The first electron miniband of a CdZnSe/ZnSe superlattice with eight layers in 25.1 nm

At zero in-plane momentum, an electron's envelope u(z) has H = −(d/dz) p (d/dz) + V, with p = (38.1/m) meV nm² for a relative mass m. These model layers repeat without end:

layer | material | d (nm) | V (meV) | m
1 | ZnSe | 2 | 250 | 0.16
2 | Cd0.3Zn0.7Se | 5 | 0 | 0.14
3 | ZnSe | 1.5 | 250 | 0.16
4 | Cd0.3Zn0.7Se | 6 | 0 | 0.14
5 | ZnSe | 0.8 | 250 | 0.16
6 | Cd0.3Zn0.7Se | 5 | 0 | 0.14
7 | ZnSe | 0.8 | 250 | 0.16
8 | Cd0.3Zn0.7Se | 4 | 0 | 0.14

Enclose miniband 1 for all Bloch vectors, in meV.

All bounds are rounded outwards (lower ones down, upper ones up). Widths, gaps and percentages come from the printed bounds.

A free (Neumann) cut lets u jump, so it can only lower the levels. A hard (Dirichlet) one forces u = 0, and can only raise them. Neither leaves any dependence on the Bloch vector. Cutting all eight interfaces leaves boxes with levels V + p(jπ/d)², from j = 0 if free and j = 1 if hard. Here p ≈ 238.125, 272.14, 238.125, 272.14, 238.125, 272.14, 238.125, 272.14 and pπ²/d² ≈ 587.5, 107.4, 1045, 74.61, 3672, 107.4, 3672, 167.9. Rounded outwards, the free levels start 0, 0 and the hard ones 75, 108.

Cutting through the middles of layers 1, 3, 5 and 7 leaves four wells.

between layers | lowest free levels ≥ | lowest hard levels ≤
1 and 3 | 40.09 | 62.01
3 and 5 | 25.63, 115.30 | 52.51, 210.21
5 and 7 | 26.75 | 78.09
7 and 1 | 43.75 | 95.81

Sorted, these put miniband 1 in [25.63, 52.51] and miniband 2 above 26.75, which doesn't separate them.

Each level is certified by a count. A layer's solution with end values u and w gives ⟨H − E⟩ = a(u² + w²) − 2buw, where q = √(|E − V|/p), a = pq cot qd and b = pq/sin qd (hyperbolic if E < V). Adding these forms gives an exact Schur complement, a cyclic matrix in which neighbouring interfaces couple by −b (the last by +b if u is antiperiodic). So the levels below E number Σ ⌊qd/π⌋, over layers with E > V, plus that matrix's negative pivots (Wittrick–Williams).

By Floquet theory the bottom of miniband 1 is the first periodic level. At E = 29.34, with p and q unrounded in the later columns:

layer | E − V | q | qd | a | b
1 | −220.66 | 0.9626 | 1.925 | 239.189 | 68.313
2 | 29.34 | 0.3283 | 1.642 | −6.349 | 89.582
3 | −220.66 | 0.9626 | 1.444 | 256.265 | 114.573
4 | 29.34 | 0.3283 | 1.970 | −37.704 | 96.986
5 | −220.66 | 0.9626 | 0.770 | 354.296 | 270.151
6 | 29.34 | 0.3283 | 1.642 | −6.349 | 89.582
7 | −220.66 | 0.9626 | 0.770 | 354.296 | 270.151
8 | 29.34 | 0.3283 | 1.313 | 23.524 | 92.401

From the interface before layer 1, the diagonal is 262.713, 232.840, 249.916, 218.561, 316.592, 347.947, 347.947, 377.820 and the corner entry −92.401. These rounded entries have pivots 263, 215, 213, 157, 257, 63.5, 222, 0.30, of the same signs as the exact ones, so the count is 0 + 0 = 0 and the bottom is above 29.34.

The top of miniband 1 is the first antiperiodic level. At E = 29.74:

layer | E − V | q | qd | a | b
1 | −220.26 | 0.9618 | 1.924 | 239.0075 | 68.3752
2 | 29.74 | 0.3306 | 1.653 | −7.4014 | 90.2680
3 | −220.26 | 0.9618 | 1.443 | 256.1076 | 114.6373
4 | 29.74 | 0.3306 | 1.983 | −39.3863 | 98.2080
5 | −220.26 | 0.9618 | 0.769 | 354.1976 | 270.1972
6 | 29.74 | 0.3306 | 1.653 | −7.4014 | 90.2680
7 | −220.26 | 0.9618 | 0.769 | 354.1976 | 270.1972
8 | 29.74 | 0.3306 | 1.322 | 22.8270 | 92.8149

From the interface before layer 1, the diagonal is 261.8345, 231.6061, 248.7062, 216.7213, 314.8113, 346.7962, 346.7962, 377.0246 and the corner entry 92.8149. These rounded entries have pivots 262, 214, 211, 154, 252, 57.4, 205, −0.28, of the same signs as the exact ones, so the count is 0 + 1 = 1 and the top is below 29.74.

Bisecting on the same count gives the levels for each choice of cut:

cut at | bottom ≥ | top ≤ | excess over the last row's width | time
every interface | 0 | 75 | 1.9×10⁴% | –
every barrier | 25.63 | 52.51 | 6740% | 0.1 s
middle of layer 1 only | 29.338 | 29.747 | 4.1% | 63 ms on average
middle of layer 2 only | 29.03 | 30.05 | 160% | –
middle of layer 3 only | 27.93 | 31.72 | 864% | –
middle of layer 4 only | 26.7 | 38.2 | 2826% | –
middle of layer 5 only | 27.9 | 41.2 | 3284% | –
middle of layer 6 only | 27.57 | 35.04 | 1801% | –
middle of layer 7 only | 27.36 | 31.97 | 1073% | –
middle of layer 8 only | 28.25 | 30.53 | 480% | –
no cut | 29.344 | 29.737 | – | 55 ms

The free cut in layer 7 loses about 2.0 at the bottom. Adding γu² just after it and subtracting γu² just before it changes nothing in the uncut crystal, but makes the bound 28.676 at γ = −34, 29.344 at γ = −67 and 3.811 at γ = −130 meV nm. These γ are chosen from the uncut crystal's edge state, as about half, once and twice its p(du/dz)/u ≈ −67.4 there.

With no cut, the bottom is also at most 29.345 and the top at least 29.736, so the width lies in [0.391, 0.393]. Miniband 2 starts in [42.049, 42.050], so the gap above lies in [12.312, 12.314].